Bound states of a waveguide junction with three leads

· · ↑ · · ·
· A B · · ·
· C · · · ·
· D · E · ↑
F G H I J K
· L M · N ·
· · ↓ · · ·

The lettered columns are 3, 2, 2, 3, 3 and 2 wide, and the rows, from the top, 3, 1, 2, 2 and 2 high. Each arrow continues its row or column to infinity. With hard walls, bound the eigenvalues λₙ of −∇² below the continuum.

Bounds are rounded outwards (lower ones down, upper ones up). Gaps and binding energies come from the printed numbers.

The leads are 2 wide, so the continuum's edge is π²/4 = 2.467401. Hersch's method gives each shared border its own number p, and adds p∫ψ² over that border to the energy on one side and −p∫ψ² on the other, which changes nothing in total. Each piece then separates into intervals with these Robin coefficients at their ends (∞ at walls), and λ₁ is at least the lowest piece's level. The table gives each interval's two coefficients and its ground state, with rounded constants and coordinates measured within the piece, and adds up the exact levels, each rounded down.

piece | x ends: ground state | y ends: ground state | level ≥
A | (∞, 0.38): sin(0.972x) | (−0.39, ∞): sinh(0.242(3−y)) | 0.944 − 0.059 = 0.885
B | (−0.38, ∞): sin(0.414(2−x)) | (∞, 1.26): sin(0.849y) | 0.171 + 0.721 = 0.892
C | (∞, ∞): sin(πx/2) | (−1.15, 0.39): cosh(1.25(1−y) + 0.32) | 2.467 − 1.570 = 0.897
D | (∞, ∞): sin(πx/2) | (−1.25, 1.15): cosh(1.25(2−y) + 1.6) | 2.467 − 1.565 = 0.902
E | (∞, ∞): sin(πx/3) | (−0.63, ∞): sinh(0.453(2−y)) | 1.096 − 0.206 = 0.890
F | (∞, −1.25): sinh(1.25x) | (∞, ∞): sin(πy/2) | −1.560 + 2.467 = 0.907
G | (1.25, 0.17): sin(0.666x + 0.49) | (0.17, 1.25): sin(0.666(2−y) + 0.49) | 0.443 + 0.443 = 0.886
H | (−0.17, 0.47): sin(0.241(2−x) + 0.47) | (0.23, ∞): sin(0.909(2−y)) | 0.058 + 0.826 = 0.884
I | (−0.47, 0.49): sinh(0.469(3−x) + 1.9) | (∞, 0.63): sin(1.05y) | −0.220 + 1.112 = 0.892
J | (−0.49, 0.81): sinh(0.476(3−x) + 0.67) | (0.63, ∞): sin(1.05(2−y)) | −0.227 + 1.112 = 0.885
K | (−0.81, ∞): sinh(0.726(2−x)) | (∞, 1.26): sin(1.19y) | −0.527 + 1.420 = 0.893
L | (∞, −0.15): sin(0.676x) | (∞, −0.17): sin(0.659y) | 0.457 + 0.434 = 0.891
M | (0.15, ∞): sin(0.871(2−x)) | (1.26, −0.23): sin(0.363y + 0.28) | 0.758 + 0.131 = 0.889
N | (∞, ∞): sin(πx/3) | (∞, −0.63): sinh(0.453y) | 1.096 − 0.206 = 0.890

The leads at B, K and M, with p = −1.26, have π²/4 − 1.26² ≥ 0.879. So λ₁ ≥ 0.879.

Cutting off a lead 1.5 widths down with a Robin wall of coefficient κ leaves a tail that costs at least its threshold minus κ². So λₙ is at least the smaller of that and the cut region's n-th level, which finite elements bound by Lehmann–Goerisch. The same functions, with tails that decay at the rate κ, give upper bounds. Binding is the edge minus the upper bound.

n | κ | lower | upper | binding/edge | gap/binding
1 | 1.21 | 1.00086 | 1.00088 | 59.4% | 0.0014%
2 | 1.059 | 1.34454 | 1.34457 | 45.5% | 0.0027%
3 | 1.008 | 1.45090 | 1.45092 | 41.2% | 0.0020%
4 | 0.9652 | 1.53540 | 1.53543 | 37.8% | 0.0032%
5 | 0.6752 | 2.01130 | 2.01136 | 18.5% | 0.013%
6 | 0.3047 | 2.37442 | 2.37449 | 3.77% | 0.075%

Neumann cuts at the arrows' tails leave level 7 at or above 2.475, so exactly six levels lie below the edge. The maps give the trial probabilities in percent (uncertified), with the sign of ψ, or ± where both signs matter.

n = 1, with 1% in the leads:
 · <1 <1  ·  ·  ·
 · <1  ·  ·  ·  ·
 ·  1  · <1  ·  ·
 1 31 24  2 <1 <1
 · 19 21  · <1  ·

n = 2, with under 1% in the leads:
  ·  <1  <1   ·   ·   ·
  ·  <1   ·   ·   ·   ·
  ·  <1   · +14   ·   ·
 <1  −1  ±1 +30 +35  +2
  ·  <1  <1   · +17   ·

n = 3, with 2% in the leads:
  · +48 +48   ·   ·   ·
  ·  +2   ·   ·   ·   ·
  ·  <1   ·  <1   ·   ·
 <1  <1  <1  <1  <1  <1
  ·  <1  <1   ·  <1   ·

n = 4, with under 1% in the leads:
  ·  <1  <1   ·   ·   ·
  ·  <1   ·   ·   ·   ·
  ·  <1   · +21   ·   ·
 <1  −1  +2 +29 −26  −3
  ·  <1  <1   · −18   ·

n = 5, with 5% in the leads:
  ·  <1  <1   ·   ·   ·
  ·  <1   ·   ·   ·   ·
  · +10   ·  +1   ·   ·
+10 +38  ±5  ±1  <1  <1
  ·  ±4 −26   ·  <1   ·

n = 6, with 40% in the leads:
  ·  <1  <1   ·   ·   ·
  ·  <1   ·   ·   ·   ·
  ·  <1   ·  <1   ·   ·
 <1  <1  +1  ±1 ±11 +41
  ·  <1  <1   ·  −6   ·